# Onsager's bound, improved by the squares of the random-phase approximation: 4 electrons in 4 orbitals of CN⁺ at 1.25 Å

CN⁺, with its nuclei 1.25 Å apart along z. We keep 4 electrons in 4 localized ROHF/cc-pVTZ orbitals of the triplet, and freeze the other 8. Filled in the mean field: 1 = πx(C–N). Half filled: 2 = sp(C), 3 = πy(C–N). Empty: 4 = πx*(C–N).

H = Σ h_pq E_pq + ½ Σ (pq|rs) (E_pq E_rs − δ_qr E_ps), where E_pq = a†_p↑ a_q↑ + a†_p↓ a_q↓. It is defined by these rounded integrals, in units of 10 millihartree, with h_pq = h_qp and (pq|rs) = (qp|rs) = (rs|pq). Any others are zero.
h11 = −235, h22 = −231, h33 = −235, h44 = −202, h14 = −1
(11|11) = 55, (11|22) = 43, (11|33) = 50, (11|44) = 52, (22|22) = 69, (22|33) = 44, (22|44) = 49, (33|33) = 55, (33|44) = 49, (44|44) = 54
(12|12) = 2, (13|13) = 2, (14|14) = 16, (23|23) = 3, (24|24) = 5, (34|34) = 2
(11|14) = −5, (22|14) = 11, (33|14) = −3
(12|24) = 3

Proved bounds are rounded outwards, the gaps between them come from the printed numbers, and a number after “at most” is rounded up. Means, estimates and other approximate numbers below are rounded one at a time, so a list of them can miss its exact total in the last digit, and one that shows as zero may just be small. The bounds and gains that are used to compare choices come from unrounded coefficients, so a proof with rounded ones can differ from them. Choices that are combined are tuned again together, so their gains do not simply add.

The aim is to bound the lowest energy E of 4 electrons from below, by writing H as nonnegative operators plus a one-electron operator. Write E12 for E_pq with p = 1 and q = 2, n1 = E11, T12 = E12 + E21 and |A|² = A†A.

## The repulsion as a sum of squares

Measure the densities from their mean-field values: δn1 = n1 − 2, δn2 = n2 − 1, δn3 = n3 − 1 and δn4 = n4. Let X_pq be δn_p for p = q and T_pq for p < q, and W = ½ Σ (pq|rs) X_pq X_rs, summed over p ≤ q and r ≤ s. Then H − W = Σ h_pq E_pq + J − S. Here J is the mean field's Hartree potential less its Hartree energy, and S = ½ Σ (pr|rq) E_pq is the self-interaction:
J = −402 + 203 n1 + 199 n2 + 199 n3 + 202 n4 − 2 T14
S = 37.5 n1 + 39.5 n2 + 31 n3 + 38.5 n4 − T14

Completing the square in each X in turn (a Cholesky factorization) writes W as a sum of squares of Hermitian operators, whose weights are all positive: δn1 28, δn2 18, δn3 4.4, δn4 1.4, T12 1.0, T13 1.0, T14 4.3, T23 1.5, T24 0.25, T34 1.0. Dropping W, as Onsager did, leaves
H ≥ −402 − 69.5 n1 − 71.5 n2 − 67 n3 − 38.5 n4 − 2 T14
A one-electron operator is least when the lowest eigenvectors of its matrix are filled with two electrons each. Its eigenvalues, rounded down, are −71.5, −69.63, −67 and −38.38, so E ≥ −402 − 2·71.5 − 2·69.63 = −684.26. Here and below, weights and slacks are shown rounded, but the weights' signs and the bounds on the eigenvalues were checked in exact arithmetic.

## A trial state

H is small enough to diagonalize numerically, so we use the ground state and its energy to choose a short trial state, allowing up to seven configurations and 26 determinants in all. For an upper bound, mix these configurations, where |2↑↑0⟩ means a†_1↑ a†_1↓ a†_2↑ a†_3↑ acting on the vacuum, and so on:
φ1 = |2↑↑0⟩
φ2 = |0↑↑2⟩
φ3 = |↑↑↑↓⟩ − 2|↑↓↑↑⟩ + |↓↑↑↑⟩
The determinant |2↑↑0⟩ has the energy −2·235 − 231 − 235 + 55 + 2·43 + 2·50 + 44 − 2 − 2 − 3 = −658. By the Slater–Condon rules, the lower triangle of ⟨φi|H + 658|φj⟩ is
φ1: 0
φ2: 16, 72
φ3: 9, −9, 151
Take ψ = 50 φ1 − 11 φ2 − 3 φ3. Then ⟨ψ|H + 658|ψ⟩ = −10823 and ⟨ψ|ψ⟩ = 2675, so E ≤ −658 − 10823/2675 ≤ −662.04.

## Where the slack is

Dropping W treats every X as if it could stay at zero. But in |2↑↑0⟩ a transition density T_ia, from an orbital i to an emptier orbital a, has ⟨T_ia²⟩ = n_i − n_a, so the loss should be near ½ Σ (n_i − n_a)(ia|ia) = 0.5·2 + 0.5·2 + 16 + 0.5·5 + 0.5·2 = 21.5. The bounds are in fact about 22.22 apart, of which ⟨W⟩ in ψ is 14.02, and 8.19 is the one-electron operator's mean in ψ above its minimum. Rounding accounts for the remaining 0.01.

## Squares that nearly vanish on the ground state

The de-excitation E_ia gives zero on the mean-field state, so a square built around it wastes little. With a little T_ia added, w E_ia + c T_ia = (w + c) E_ia + c E_ai has the form of an annihilation operator of the random-phase approximation. For any C = Σ c_pq X_pq and w > 0,
|w E_ia + C|²/w = w E_ai E_ia + ½ (T_ia C + C T_ia) + C²/w + ½ [E_ai − E_ia, C].
The two middle terms come out of W. The commutator is a one-electron operator, by [E_pq, E_rs] = δ_qr E_ps − δ_ps E_rq. The first term has to be paid for by the gap between the two orbitals' levels, which are the coefficients of n_i and n_a in the bound on H above. The operator E_ai E_ia is at most 2, and vanishes if a is empty or i is full, so for any split w = u + v with u, v ≥ 0,
2u (2 − n_i) + 2v n_a − w E_ai E_ia ≥ 0.
Subtracting this from H raises level i by 2u and lowers level a by 2v. For an estimate take C = c T_ia alone. It uses up the term ½ K T_ia² of W, where K = (ia|ia), when c + c²/w = K/2, and its commutator c (n_a − n_i) then gains c for each electron that i has more than a. The levels meet when 2w + 2c reaches their gap Δ, which gives c = KΔ/(2K + 2Δ).

| excitation i → a | K | Δ | c | w | estimated gain |
| --- | --- | --- | --- | --- | --- |
| 1 → 2 | 2 | −2 | none | none | none |
| 1 → 3 | 2 | 2.5 | 0.6 | 0.7 | 0.6 |
| 1 → 4 | 16 | 31 | 5.3 | 10.2 | 10.6 |
| 2 → 4 | 5 | 33 | 2.2 | 14.3 | 2.2 |
| 3 → 4 | 2 | 28.5 | 0.93 | 13.3 | 0.9 |

Excitations that share an orbital have to share its distance from the Fermi level, so begin with the best set that share none, leaving out any that gains under a tenth as much as the largest. That is 1 → 4 alone, for an estimated gain of 10.6. Once T_ia² is used up, W can stay positive only if its other terms with T_ia go too. So each further X_pq enters C with about (ia|pq)/(1 + 2c/w), less whatever any other squares already take of that coupling. Since all the levels have to fit around one Fermi level, we take w and its split into u and v from a numerical optimization of every coefficient, and then tune them to suit this rule for C.

For 1 → 4 take u = 0 and v = 7.5:
15 n4 − 7.5 E41E14 ≥ 0
|7.5 E14 + C14|²/7.5 ≥ 0, with C14 = 4.85 T14 − 2.2 δn1 + 4.8 δn2 − 1.3 δn3
½ [E41 − E14, C14] = −4.85 n1 + 4.85 n4 − 1.1 T14

Subtract all these nonnegative operators from H. An exact Cholesky factorization confirms that what remains of W is still a sum of squares. Its terms in the T_ia² are roughly
1.0 T12² + 1.0 T13² + 0.014 T14² + 2.5 T24² + 1.0 T34²
Dropping it leaves
H ≥ −402 − 64.65 n1 − 71.5 n2 − 67 n3 − 58.35 n4 − 0.9 T14
Its eigenvalues, rounded down, are −71.5, −67, −64.78 and −58.23, so E ≥ −402 − 2·71.5 − 2·67 = −679.

The lower bound is at most 16.96 below the upper bound. Evaluating each nonnegative part in ψ shows where that slack lies.

| part | slack |
| --- | --- |
| the bound on E41E14 | 0.98 |
| the square for 1 → 4 | 1.26 |
| what remains of W | 4.81 |
| the one-electron part | 9.90 |
| rounding of the total and of the rows above | 0.01 |

## What to add next

- A square for another excitation takes its exchange integral out of W, but competes for the same gaps.
- The bound on E_ai E_ia is loose when both electrons have moved from i to a. Squares of pair operators can put that slack to use. A plain square leaves a loss of K − 2c = K²/(K + Δ), which is roughly twice the pair's true correlation energy, so they should win back about half of that.
- Any sum q of the δn is an integer, so q(q + 1) ≥ 0 and q(q − 1) ≥ 0. Subtracting a multiple of the first spends some of W to lower those orbitals' levels, and of the second to raise them, which can leave more room for u and v.
- A leftover term in T_ia lets the one-electron part mix i and a without paying any repulsion. Centring the squares on another density adds that density's potential, which can cancel the term.

With every coefficient optimized numerically, the inequalities used so far would give about −679.00. The table has a selection of candidates. The last column is how much each candidate would add to that, optimized in the same way (computed, not proved).

| candidate | evidence | gain |
| --- | --- | --- |
| a square for 1 → 2 | what remains of W's T12² term is 1.0 in ψ, and level 2 is now 6.9 below level 1 | 0.34 |
| a square for 1 → 3 | what remains of W's T13² term is 1.0 in ψ, and level 3 is now 2.4 below level 1 | 0.34 |
| a square for 2 → 4 | what remains of W's T24² term is 2.6 in ψ, and level 4 is now 13.2 above level 2 | 3.98 |
| a square for 3 → 4 | what remains of W's T34² term is 1.0 in ψ, and level 4 is now 8.7 above level 3 | 1.77 |
| pair squares for 1 → 4 | ½ K²/(K + Δ) ≈ 2.72 | 0.00 |
| a downward shift of levels 1 and 4 | now at −64.7 and −58.4 | 4.89 |
| an upward shift of level 2 | now at −71.5 | 6.95 |
| a downward shift of level 3 | now at −67.0 | 0.00 |
| an upward shift of level 3 | now at −67.0 | 2.45 |
| new centres | T14 has the coefficient −0.9, and level 4 is now 6.3 above level 1 | 9.20 |

Go through the best candidates in order of gain, keeping each that still adds enough to those already kept, up to three now and two more in a second and last round. What counts as enough is set afresh in each round, from its best gain and the distance to the upper bound. Take new centres, for a bound of about −669.80. We also tried an upward shift of level 2, a downward shift of levels 1 and 4, a square for 2 → 4 and an upward shift of level 3, each on top of that, but the gains were only 0.54, 0.65, 1.22 and 0.14.

After that the others would add: a square for 1 → 2, 0.01; a square for 1 → 3, 0.03; a square for 2 → 4, 1.22; a square for 3 → 4, 0.47; pair squares for 1 → 4, 1.10; a downward shift of levels 1 and 4, 0.65; an upward shift of level 2, 0.54; a downward shift of level 3, 0.00; an upward shift of level 3, 0.14.

Take a square for 2 → 4 and pair squares for 1 → 4 as well, for a bound of about −667.32.

## The improved proof

Start again from Onsager's form of H, with new weights and with operators D in place of the C. The weights are found as before, and the D follow the same rule as the C. With that rule and the rounding, the proof can fall short of the optimized bound.

With the pair operator P_p = a_p↓ a_p↑, the bound on E_ai E_ia still holds after subtracting 2u |P_i†|² + 2v |P_a|². Put in their place 2u |P_i† + t P_a†|² + 2v |P_a + t P_i|², which nearly vanish if −t is near the amplitude for moving the pair from i to a. Since 2 (P_a†P_i + P_i†P_a) = T_ia² − 2 E_ai E_ia + n_a − n_i, 2|P_i|² ≤ n_i and 2|P_a†|² ≤ 2 − n_a, that gives
2u (2 − n_i) + 2v n_a + ½ s (T_ia² + n_a − n_i) + u t² (2 − n_a) + v t² n_i − w E_ai E_ia ≥ 0,
where s = 2 (u + v) t and w = u + v + s. We round u t² and v t² up.

For 1 → 4 take u = 0, v = 7.3 and s = 3.9, so that t ≈ 0.27:
−1.42 n1 + 16.55 n4 + 1.95 T14² − 11.2 E41E14 ≥ 0
|11.2 E14 + D14|²/11.2 ≥ 0, with D14 = 4.35 T14 − 2.8 δn1 + 6.2 δn2 − 1.7 δn3
½ [E41 − E14, D14] = −4.35 n1 + 4.35 n4 − 1.4 T14

For 2 → 4 take u = 0 and v = 2.2:
4.4 n4 − 2.2 E42E24 ≥ 0
|2.2 E24 + D24|²/2.2 ≥ 0, with D24 = 1.48 T24 + 1.3 T12
½ [E42 − E24, D24] = −1.48 n2 + 1.48 n4 + 0.65 T14

To recentre, replace each X by X − x in the D and in what remains of W, and each E_ia in its square by E_ia − x_ia/2. These squares stay nonnegative, and the commutators don't change. The x are tuned numerically along with the weights, and x_ia tends to have the opposite sign to the leftover coefficient of T_ia:
−0.48 for δn1, 0.16 for δn2, 0.24 for δn3, 0.1 for δn4, −0.12 for T14
The old squares minus the new ones is linear in the X, and joins the one-electron part. It is Σ (pq|rs) x_pq (X_rs − ½ x_rs) + ½ Σ (w − 2s) x_ia (T_ia − ½ x_ia). That comes to
−3.47904 − 1.72 n1 + 4.54 n2 + 1.5 n3 + 0.04 n4 + 1.316 T14

Subtract all these nonnegative operators from H. An exact Cholesky factorization confirms that what remains of W is still a sum of squares. Its terms in the T_ia² are roughly
0.23 T12² + 1.0 T13² + 0.010 T14² + 0.024 T24² + 1.0 T34²
Dropping it leaves
H ≥ −405.47904 − 65.45 n1 − 65.48 n2 − 65.5 n3 − 65.24 n4 + 0.066 T14
Its eigenvalues, rounded down, are −65.5, −65.48, −65.47 and −65.23, so E ≥ −405.47904 − 2·65.5 − 2·65.48 = −667.43904.

The lower bound is at most 5.40 below the upper bound. Evaluating each nonnegative part in ψ shows where that slack lies.

| part | slack |
| --- | --- |
| the bound on E41E14 | 0.35 |
| the square for 1 → 4 | 0.29 |
| the bound on E42E24 | 0.32 |
| the square for 2 → 4 | 0.97 |
| what remains of W | 3.35 |
| the one-electron part | 0.10 |
| rounding of the total and of the rows above | 0.02 |

## Result

So, rounding outwards, −667.44 ≤ E ≤ −662.04 is proved for this Hamiltonian. The window is 5.40 wide (about 54 millihartree), against the 4.04 by which the upper bound lies below the mean-field determinant. Diagonalizing in floating point gives E ≈ −662.08, which isn't part of the proof.

# The same method for 8 electrons in 6 orbitals of the acetaldehyde enolate with its C2–H6 bond stretched to 2.90 Å

The acetaldehyde enolate (C₂H₃O⁻, SMILES C=C[O-], with its heavy atoms numbered from the left), with its C2–H6 bond stretched from 1.14 to 2.90 Å. It lies in the xy plane. Bond lengths in Å: C2–O 1.26. We keep 8 electrons in 6 localized RHF/cc-pVDZ orbitals, and freeze the other 16. Filled in the mean field: 1 = σ(C2–O), 2 = π(C2–O), 3 = pz(O), 4 = s(H6). Empty: 5 = σ*(O–C2–H6), 6 = σ*(C2–O). The exchange integrals (pq|pq) listed below are rounded up, to keep the repulsion positive.

H = Σ h_pq E_pq + ½ Σ (pq|rs) (E_pq E_rs − δ_qr E_ps), where E_pq = a†_p↑ a_q↑ + a†_p↓ a_q↓. It is defined by these rounded integrals, in millihartree, with h_pq = h_qp and (pq|rs) = (qp|rs) = (rs|pq). Any others are zero.
h11 = −4709, h22 = −3677, h33 = −3781, h44 = −1608, h55 = −2767, h66 = −3081, h12 = −45, h14 = 106, h15 = −73, h16 = 484, h24 = −27, h25 = 433, h26 = 53, h45 = 419, h46 = −102, h56 = 166
(11|11) = 886, (11|22) = 634, (11|33) = 653, (11|44) = 198, (11|55) = 517, (11|66) = 756, (22|22) = 610, (22|33) = 588, (22|44) = 192, (22|55) = 468, (22|66) = 579, (33|33) = 700, (33|44) = 175, (33|55) = 427, (33|66) = 592, (44|44) = 435, (44|55) = 266, (44|66) = 201, (55|55) = 506, (55|66) = 516, (66|66) = 708
(12|12) = 78, (13|13) = 74, (14|14) = 4, (15|15) = 26, (16|16) = 175, (23|23) = 29, (24|24) = 11, (25|25) = 133, (26|26) = 33, (34|34) = 1, (35|35) = 11, (36|36) = 32, (45|45) = 69, (46|46) = 5, (56|56) = 42
(11|12) = 13, (11|14) = −28, (11|15) = 25, (11|16) = −86, (11|24) = 3, (11|25) = −63, (11|26) = −21, (11|45) = −102, (11|46) = 21, (11|56) = −19, (22|12) = 20, (22|14) = −14, (22|15) = 1, (22|16) = −95, (22|24) = 15, (22|25) = −109, (22|26) = −14, (22|45) = −89, (22|46) = 19, (22|56) = −23, (33|12) = 21, (33|14) = −20, (33|15) = 16, (33|16) = −137, (33|24) = 23, (33|25) = −134, (33|26) = −6, (33|45) = −79, (33|46) = 22, (33|56) = −28, (44|12) = −14, (44|14) = 6, (44|15) = −6, (44|16) = 13, (44|24) = 3, (44|25) = 34, (44|26) = −5, (44|45) = 78, (44|46) = −5, (44|56) = −5, (55|12) = −17, (55|14) = −3, (55|15) = −9, (55|16) = 19, (55|24) = −18, (55|25) = 30, (55|26) = −9, (55|45) = −79, (55|46) = 7, (55|56) = −8, (66|12) = 4, (66|14) = −21, (66|15) = 19, (66|16) = −51, (66|24) = −3, (66|25) = −40, (66|26) = −10, (66|45) = −103, (66|46) = 16, (66|56) = −11
(12|14) = −1, (12|15) = −1, (12|16) = −23, (12|24) = 6, (12|25) = −29, (12|26) = −14, (12|45) = 5, (12|46) = −8, (12|56) = 39, (13|23) = 5, (13|34) = −3, (13|35) = 2, (13|36) = −26, (14|15) = −7, (14|16) = 10, (14|24) = −2, (14|25) = 10, (14|26) = −5, (14|45) = 2, (14|46) = −1, (14|56) = −1, (15|16) = −12, (15|24) = 5, (15|25) = −14, (15|26) = 23, (15|45) = 3, (15|46) = −1, (15|56) = 7, (16|24) = −27, (16|25) = 112, (16|26) = −3, (16|45) = −6, (16|46) = −13, (16|56) = 23, (23|34) = 3, (23|35) = −13, (23|36) = −3, (24|25) = −34, (24|26) = 4, (24|45) = 12, (24|46) = 2, (24|56) = −4, (25|26) = −8, (25|45) = −6, (25|46) = −9, (25|56) = 13, (26|45) = 2, (26|46) = −1, (26|56) = 1, (34|35) = −3, (34|36) = 3, (35|36) = −3, (45|46) = −4, (45|56) = 2, (46|56) = −11

The aim is to bound the lowest energy E of 8 electrons from below, by writing H as nonnegative operators plus a one-electron operator.

## The repulsion as a sum of squares

Measure the densities from their mean-field values: δn1 = n1 − 2, δn2 = n2 − 2, δn3 = n3 − 2, δn4 = n4 − 2, δn5 = n5 and δn6 = n6. Then H − W = Σ h_pq E_pq + J − S.
J = −15022 + 4742 n1 + 4048 n2 + 4232 n3 + 2000 n4 + 3356 n5 + 4256 n6 + 80 T12 − 112 T14 + 72 T15 − 610 T16 + 88 T24 − 544 T25 − 92 T26 − 384 T45 + 114 T46 − 150 T56
S = 621.5 n1 + 447 n2 + 423.5 n3 + 262.5 n4 + 393.5 n5 + 497.5 n6 + 9.5 T12 − 14.5 T14 + 7 T15 − 85.5 T16 + 6.5 T24 − 40 T25 − 17.5 T26 − 28 T45 + 15 T46 − 23 T56

Completing the square in each X in turn (a Cholesky factorization) writes W as a sum of squares of Hermitian operators, whose weights are all positive: δn1 443, δn2 78, δn3 63, δn4 187, δn5 50, δn6 16, T12 35, T13 37, T14 1.0, T15 5.9, T16 45, T23 14, T24 1.0, T25 1.8, T26 2.0, T34 0.26, T35 0.44, T36 2.3, T45 0.50, T46 0.60, T56 0.75. Dropping W, as Onsager did, leaves
H ≥ −15022 − 588.5 n1 − 76 n2 + 27.5 n3 + 129.5 n4 + 195.5 n5 + 677.5 n6 + 25.5 T12 + 8.5 T14 − 8 T15 − 40.5 T16 + 54.5 T24 − 71 T25 − 21.5 T26 + 63 T45 − 3 T46 + 39 T56
Its eigenvalues, rounded down, are −591.1, −112.5, 27.5, 123.7, 234.7 and 683, so E ≥ −15022 − 2·591.1 − 2·112.5 + 2·27.5 + 2·123.7 = −16126.8.

## A trial state

H is small enough to diagonalize numerically, so we use the ground state and its energy to choose a short trial state, allowing up to seven configurations and 26 determinants in all. For an upper bound, mix these configurations, where |2↑22↓0⟩ means a†_1↑ a†_1↓ a†_2↑ a†_3↑ a†_3↓ a†_4↑ a†_4↓ a†_5↓ acting on the vacuum, and so on:
φ1 = |222200⟩
φ2 = |202220⟩
φ3 = |↑↑22↓↓⟩ − 2|↑↓22↑↓⟩ + |↑↓22↓↑⟩ + |↓↑22↑↓⟩ − 2|↓↑22↓↑⟩ + |↓↓22↑↑⟩
φ4 = |022202⟩
φ5 = |222020⟩
φ6 = |2↑22↓0⟩ − |2↓22↑0⟩
φ7 = |↑0222↓⟩ − |↓0222↑⟩
The determinant |222200⟩ has the energy −2·4709 − 2·3677 − 2·3781 − 2·1608 + 886 + 610 + 700 + 435 + 4·634 + 4·653 + 4·198 + 4·588 + 4·192 + 4·175 − 2·78 − 2·74 − 2·4 − 2·29 − 2·11 − 2·1 = −15553. By the Slater–Condon rules, the lower triangle of ⟨φi|H + 15553|φj⟩ is
φ1: 0
φ2: 133, 924
φ3: 672, 438, 23976
φ4: 175, 0, 438, 2798
φ5: 69, 11, 0, 0, 833
φ6: 0, 278, 690, 0, −24, 1010
φ7: 0, 416, 960, 0, 0, 402, 5008
Take ψ = 200 φ1 − 28 φ2 − 5 φ3 − 11 φ4 − 15 φ5 + 9 φ6 + 3 φ7. Then ⟨ψ|H + 15553|ψ⟩ = −2133571 and ⟨ψ|ψ⟩ = 41610, so E ≤ −15553 − 2133571/41610 ≤ −15604.2.

## Where the slack is

Dropping W treats every X as if it could stay at zero. But in |222200⟩ a transition density T_ia, from an orbital i to an emptier orbital a, has ⟨T_ia²⟩ = n_i − n_a, so the loss should be near ½ Σ (n_i − n_a)(ia|ia) = 26 + 175 + 133 + 33 + 11 + 32 + 69 + 5 = 484. The bounds are in fact about 522.6 apart, of which ⟨W⟩ in ψ is 410.9, and 111.6 is the one-electron operator's mean in ψ above its minimum. Rounding accounts for the remaining 0.1.

## Squares that nearly vanish on the ground state

| excitation i → a | K | Δ | c | w | estimated gain |
| --- | --- | --- | --- | --- | --- |
| 1 → 5 | 26 | 784 | 12.6 | 379 | 25 |
| 1 → 6 | 175 | 1266 | 77 | 556 | 154 |
| 2 → 5 | 133 | 271.5 | 44.6 | 91 | 89 |
| 2 → 6 | 33 | 753.5 | 16 | 361 | 32 |
| 3 → 5 | 11 | 168 | 5 | 79 | 10 |
| 3 → 6 | 32 | 650 | 15 | 310 | 30 |
| 4 → 5 | 69 | 66 | 17 | 16 | 34 |
| 4 → 6 | 5 | 548 | 2.5 | 272 | 5 |

Excitations that share an orbital have to share its distance from the Fermi level, so begin with the best set that share none, leaving out any that gains under a tenth as much as the largest. That is 1 → 6 and 2 → 5, for an estimated gain of 243. Once T_ia² is used up, W can stay positive only if its other terms with T_ia go too. So each further X_pq enters C with about (ia|pq)/(1 + 2c/w), less whatever any other squares already take of that coupling.

For 1 → 6 take u = 310 and v = 44:
1240 − 620 n1 + 88 n6 − 354 E61E16 ≥ 0
|354 E16 + C16|²/354 ≥ 0, with C16 = 70.7 T16 − 56 δn1 − 57 δn2 − 85 δn3 + 5 δn4 + 10 δn5 − 33 δn6 − 13 T12 + 6 T14 − 7 T15 − 16 T24 + 61.5 T25 − T26 − 4 T45 − 9 T46 + 15 T56
½ [E61 − E16, C16] = −70.7 n1 + 70.7 n6 + 0.5 T12 + 4.5 T14 − 7.5 T15 − 11.5 T16 − 6.5 T26 + 3 T46 − 3.5 T56

For 2 → 5 take u = 74 and v = 0:
296 − 148 n2 − 74 E52E25 ≥ 0
|74 E25 + C25|²/74 ≥ 0, with C25 = 37 T25 − 22 δn1 − 45 δn2 − 52 δn3 + 16 δn4 + 13 δn5 − 14 δn6 − 12 T12 + 4 T14 − 6 T15 + 12.9 T16 − 14 T24 − 4 T26 − 2 T45 − 3 T46 + 4 T56
½ [E52 − E25, C25] = −37 n2 + 37 n5 + 3 T12 − 6 T15 + T24 − 29 T25 − 2 T26 − 7 T45 − 2 T56

Subtract all these nonnegative operators from H. An exact Cholesky factorization confirms that what remains of W is still a sum of squares. Its terms in the T_ia² are roughly
12 T15² + 0.43 T16² + 0.32 T25² + 16 T26² + 5.5 T35² + 16 T36² + 34 T45² + 2.1 T46²
Dropping it leaves
H ≥ −16558 + 102.2 n1 + 109 n2 + 27.5 n3 + 129.5 n4 + 158.5 n5 + 518.8 n6 + 22 T12 + 4 T14 + 5.5 T15 − 29 T16 + 53.5 T24 − 42 T25 − 13 T26 + 70 T45 − 6 T46 + 44.5 T56
Its eigenvalues, rounded down, are 17, 27.5, 98.5, 161.6, 213.7 and 526.9, so E ≥ −16558 + 2·17 + 2·27.5 + 2·98.5 + 2·161.6 = −15948.8.

The lower bound is at most 344.6 below the upper bound.

| part | slack |
| --- | --- |
| the bound on E61E16 | 3.3 |
| the square for 1 → 6 | 15.5 |
| the bound on E52E25 | 3.1 |
| the square for 2 → 5 | 20.1 |
| what remains of W | 172.3 |
| the one-electron part | 130.1 |
| rounding of the total and of the rows above | 0.2 |

## What to add next

With every coefficient optimized numerically, the inequalities used so far would give about −15943.3. The table has a selection of candidates. Of the other excitations, we try only the five with the largest estimated gains. The last column is how much each candidate would add to that, optimized in the same way (computed, not proved).

| candidate | evidence | gain |
| --- | --- | --- |
| a square for 1 → 5 | what remains of W's T15² term is 24 in ψ, and level 5 is now 56 above level 1 | 8.5 |
| a square for 2 → 6 | what remains of W's T26² term is 32 in ψ, and level 6 is now 410 above level 2 | 25.4 |
| a square for 3 → 5 | what remains of W's T35² term is 11 in ψ, and level 5 is now 131 above level 3 | 2.8 |
| a square for 3 → 6 | what remains of W's T36² term is 32 in ψ, and level 6 is now 491 above level 3 | 29.9 |
| a square for 4 → 5 | what remains of W's T45² term is 57 in ψ, and level 5 is now 29 above level 4 | 23.0 |
| pair squares for 1 → 6 | ½ K²/(K + Δ) ≈ 10.6 | 11.6 |
| pair squares for 2 → 5 | ½ K²/(K + Δ) ≈ 21.9 | 1.7 |
| an upward shift of levels 2 and 5 | now at 109 and 159 | 8.4 |
| a downward shift of level 4 | now at 130 | 11.0 |
| new centres | T45 has the coefficient 70, and level 5 is now 29 above level 4 | 106.2 |

Take new centres, a square for 3 → 6 and a square for 2 → 6, for a bound of about −15787.4.

After that the others would add: a square for 1 → 5, 11.4; a square for 3 → 5, 6.7; a square for 4 → 5, 41.5; pair squares for 1 → 6, 9.3; pair squares for 2 → 5, 9.2; an upward shift of levels 2 and 5, 0.8; a downward shift of level 4, 0.8.

Take a square for 4 → 5 as well, for a bound of about −15745.9.

## The improved proof

Start again from Onsager's form of H, with new weights and with operators D in place of the C.

For 1 → 6 take u = 330 and v = 88:
1320 − 660 n1 + 176 n6 − 418 E61E16 ≥ 0
|418 E16 + D16|²/418 ≥ 0, with D16 = 72.9 T16 − 58.9 δn1 − 60.3 δn2 − 89.6 δn3 + 6.2 δn4 + 10.8 δn5 − 34.7 δn6 − 14.2 T12 + 6.5 T14 − 7.6 T15 − 16.7 T24 + 65.9 T25 − 1.4 T26 − 3.7 T45 − 8.9 T46 + 16.1 T56
½ [E61 − E16, D16] = −72.9 n1 + 72.9 n6 + 0.7 T12 + 4.45 T14 − 8.05 T15 − 12.1 T16 − 7.1 T26 + 3.25 T46 − 3.8 T56

For 2 → 5 take u = 72 and v = 0:
288 − 144 n2 − 72 E52E25 ≥ 0
|72 E25 + D25|²/72 ≥ 0, with D25 = 36.9 T25 − 23.3 δn1 − 45.5 δn2 − 53.1 δn3 + 16.4 δn4 + 12.3 δn5 − 15.4 δn6 − 12.4 T12 + 3.8 T14 − 5.2 T15 + 11.4 T16 − 14 T24 − 2.2 T26 − 1.7 T45 − 3.1 T46 + 4 T56
½ [E52 − E25, D25] = −36.9 n2 + 36.9 n5 + 2.6 T12 − 6.2 T15 + 0.85 T24 − 28.9 T25 − 2 T26 − 7 T45 − 1.1 T56

For 3 → 6 take u = 69 and v = 0:
276 − 138 n3 − 69 E63E36 ≥ 0
|69 E36 + D36|²/69 ≥ 0, with D36 = 13.3 T36 − 18.7 T13 − 2.2 T23 + 2.2 T34 − 2.2 T35
½ [E63 − E36, D36] = −13.3 n3 + 13.3 n6 − 9.35 T16 − 1.1 T26 + 1.1 T46 − 1.1 T56

For 2 → 6 take u = 0 and v = 68:
136 n6 − 68 E62E26 ≥ 0
|68 E26 + D26|²/68 ≥ 0, with D26 = 13.6 T26 − 15.6 δn1 − 11.7 δn2 − 6.5 δn3 − 3.3 δn4 − 5.3 δn5 − 7.3 δn6 − 10.6 T12 − 3.4 T14 + 16.1 T15 − 0.2 T16 + 2.1 T24 − 2.1 T25 + 0.8 T45 − 0.9 T46 + T56
½ [E62 − E26, D26] = −13.6 n2 + 13.6 n6 + 0.1 T12 − 5.3 T16 + 0.45 T24 − 0.5 T25 − 2.2 T26 + 1.05 T46 − 1.05 T56

For 4 → 5 take u = 23 and v = 0:
92 − 46 n4 − 23 E54E45 ≥ 0
|23 E45 + D45|²/23 ≥ 0, with D45 = 18.8 T45 − 39.2 δn1 − 34.8 δn2 − 31.4 δn3 + 29.9 δn4 − 29.6 δn5 − 39.4 δn6 + 1.7 T12 + 0.9 T14 + 0.8 T15 − 0.2 T16 + 4.2 T24 − 0.5 T25 + 0.3 T26 − 1.6 T46 + 0.9 T56
½ [E54 − E45, D45] = −18.8 n4 + 18.8 n5 − 0.4 T14 + 0.45 T15 + 0.25 T24 + 2.1 T25 + 29.75 T45 − 0.45 T46 − 0.8 T56

To recentre, replace each X by X − x in the D and in what remains of W, and each E_ia in its square by E_ia − x_ia/2. The x are tuned numerically along with the weights, and x_ia tends to have the opposite sign to the leftover coefficient of T_ia:
−0.02 for δn1, −0.12 for δn2, −0.02 for δn3, −0.2 for δn4, 0.36 for δn5, 0.02 for δn6, −0.1 for T12, −0.12 for T14, −0.04 for T15, −0.04 for T16, −0.28 for T24, 0.1 for T25, 0.08 for T26, −0.04 for T45, 0.12 for T46, −0.18 for T56
The old squares minus the new ones is linear in the X, and joins the one-electron part. It is Σ (pq|rs) x_pq (X_rs − ½ x_rs) + ½ Σ w x_ia (T_ia − ½ x_ia). That comes to
−245.1102 + 60.48 n1 + 41.22 n2 + 28.6 n3 − 17.98 n4 + 78.66 n5 + 70.74 n6 − 26.92 T12 + 0.58 T14 − 4.68 T15 + 18.36 T16 − 14.62 T24 + 40.6 T25 + 4.04 T26 − 40.28 T45 + 3.38 T46 − 9.84 T56

Subtract all these nonnegative operators from H. An exact Cholesky factorization confirms that what remains of W is still a sum of squares. Its terms in the T_ia² are roughly
8.6 T15² + 0.079 T16² + 0.22 T25² + 0.10 T26² + 5.4 T35² + 0.14 T36² + 0.25 T45² + 2.1 T46²
Dropping it leaves
H ≥ −17243.1102 + 204.88 n1 + 159.72 n2 + 207.4 n3 + 176.32 n4 + 218.46 n5 + 336.44 n6 − 4.82 T12 + 5.03 T14 + 1.12 T15 + 4.61 T16 + 38.33 T24 − 3.1 T25 − 5.06 T26 − 0.03 T45 − 4.57 T46 + 37.01 T56
Its eigenvalues, rounded down, are 128.1, 204.7, 207.4, 207.4, 207.8 and 347.6, so E ≥ −17243.1102 + 2·128.1 + 2·204.7 + 2·207.4 + 2·207.4 = −15747.9102.

The lower bound is at most 143.8 below the upper bound.

| part | slack |
| --- | --- |
| the bound on E61E16 | 3.9 |
| the square for 1 → 6 | 12.3 |
| the bound on E52E25 | 3.0 |
| the square for 2 → 5 | 18.2 |
| the bound on E63E36 | 0.0 |
| the square for 3 → 6 | 5.2 |
| the bound on E62E26 | 1.8 |
| the square for 2 → 6 | 13.7 |
| the bound on E54E45 | 0.2 |
| the square for 4 → 5 | 33.3 |
| what remains of W | 46.0 |
| the one-electron part | 6.0 |
| rounding of the total and of the rows above | 0.2 |

## Result

So, rounding outwards, −15748.0 ≤ E ≤ −15604.2 is proved for this Hamiltonian. The window is 143.8 millihartree wide, against the 51.2 by which the upper bound lies below the mean-field determinant. Diagonalizing in floating point gives E ≈ −15608.9, which isn't part of the proof.